Temple and Schur bounds for Cu₄ as a square with coupled diagonals

All 4 sites are Cu²⁺ (s = 1/2). H = Σ J Sᵢ·Sⱼ over 6 bonds (model values, cm⁻¹):
J = 30 on 1–2, 2–3, 3–4
J = 20 on 1–4
J = 10 on 2–4
J = 9 on 1–3
Bound E(S), the lowest energy of total spin S, and find the ground state's spin.

Bounds are rounded outwards (lower ones down, upper ones up), and the terms of Schur's sum are rounded up. Errors and differences come from the printed numbers.

With S(…) summing spins, H is H₀ = 9 S₁·S₃ + 10 S₂·S₄ + 30 S(1,3)·S(2,4) plus V = −10 S₁·S₄. If S(1,3) and S(2,4) have spins a and b, H₀ has Kambe's levels ε = −10.5 a(a+1) − 10 b(b+1) + 15 S(S+1) − 14.25. Also −10 S₁·S₄ ≥ −10×(1/2)×(1/2) = −2.5.

By Weyl, a sector's nth level is at least its nth ε − 2.5; ρ is this bound for n = 2. Its first Kambe state has ⟨H⟩ = η ≥ E, where each bond of V adds J × projection factors × the dot product of the groups it joins. V's squared elements w to other states follow from 6j symbols, and only nonzero ones are listed. Temple gives E ≥ η − Σw/(ρ − η) if η < ρ. The Schur complement gives E ≥ L if L < ρ and Σ w/(ε − 2.5 − L) ≤ η − L.

S = 1, 3 multiplets: (a, b) = (1, 1) at ε = −25.25, (1, 0) at −5.25, (0, 1) at −4.25.
  η = −25.25 − 10×(1/2)×(1/2)×(−1) = −22.75, and ρ = −7.75.
  To (1, 0) at −5.25: w = 10²×1/8 = 12.5
  To (0, 1) at −4.25: w = 10²×1/8 = 12.5
  Temple: E ≥ −22.75 − 25/15 ≥ −24.42.
  Schur: L = −24.23 works, as 12.5/16.48 + 12.5/17.48 ≤ 0.7585 + 0.7152 = 1.4737 ≤ 1.48.

S = 0, 2 multiplets: (a, b) = (1, 1) at ε = −55.25, (0, 0) at −14.25.
  η = −55.25 − 10×(1/2)×(1/2)×(−2) = −50.25, and ρ = −16.75.
  To (0, 0) at −14.25: w = 10²×3/16 = 18.75
  Temple: E ≥ −50.25 − 18.75/33.5 ≥ −50.81.
  Schur: L = −50.81 works, as 18.75/34.06 ≤ 0.551 ≤ 0.56.

Diagonalization certifies −23.906 ≤ E(1) ≤ −23.905. Errors from that upper end, relative to η − E ≈ −22.75 + 23.905 = 1.155, with Schur and Ritz keeping the lowest Kambe states exactly:
  Weyl: ≥ −27.75 (333%)
  Temple: ≥ −24.42 (45%)
  1 state: ≥ −24.23 (28%), ≤ −22.75 (100%)
  2 states: ≥ −23.974 (6.0%), ≤ −23.43 (41%)
Second-order perturbation theory, −22.75 − 12.5/20 − 12.5/21 ≈ −23.970, is too low by 5.6% of η − E.

For other spins Weyl gives E(2) ≥ 32.25 from (1, 1). So S = 0 is lowest, by between −23.906 + 50.25 = 26.344 and −23.905 + 50.81 = 26.905 cm⁻¹.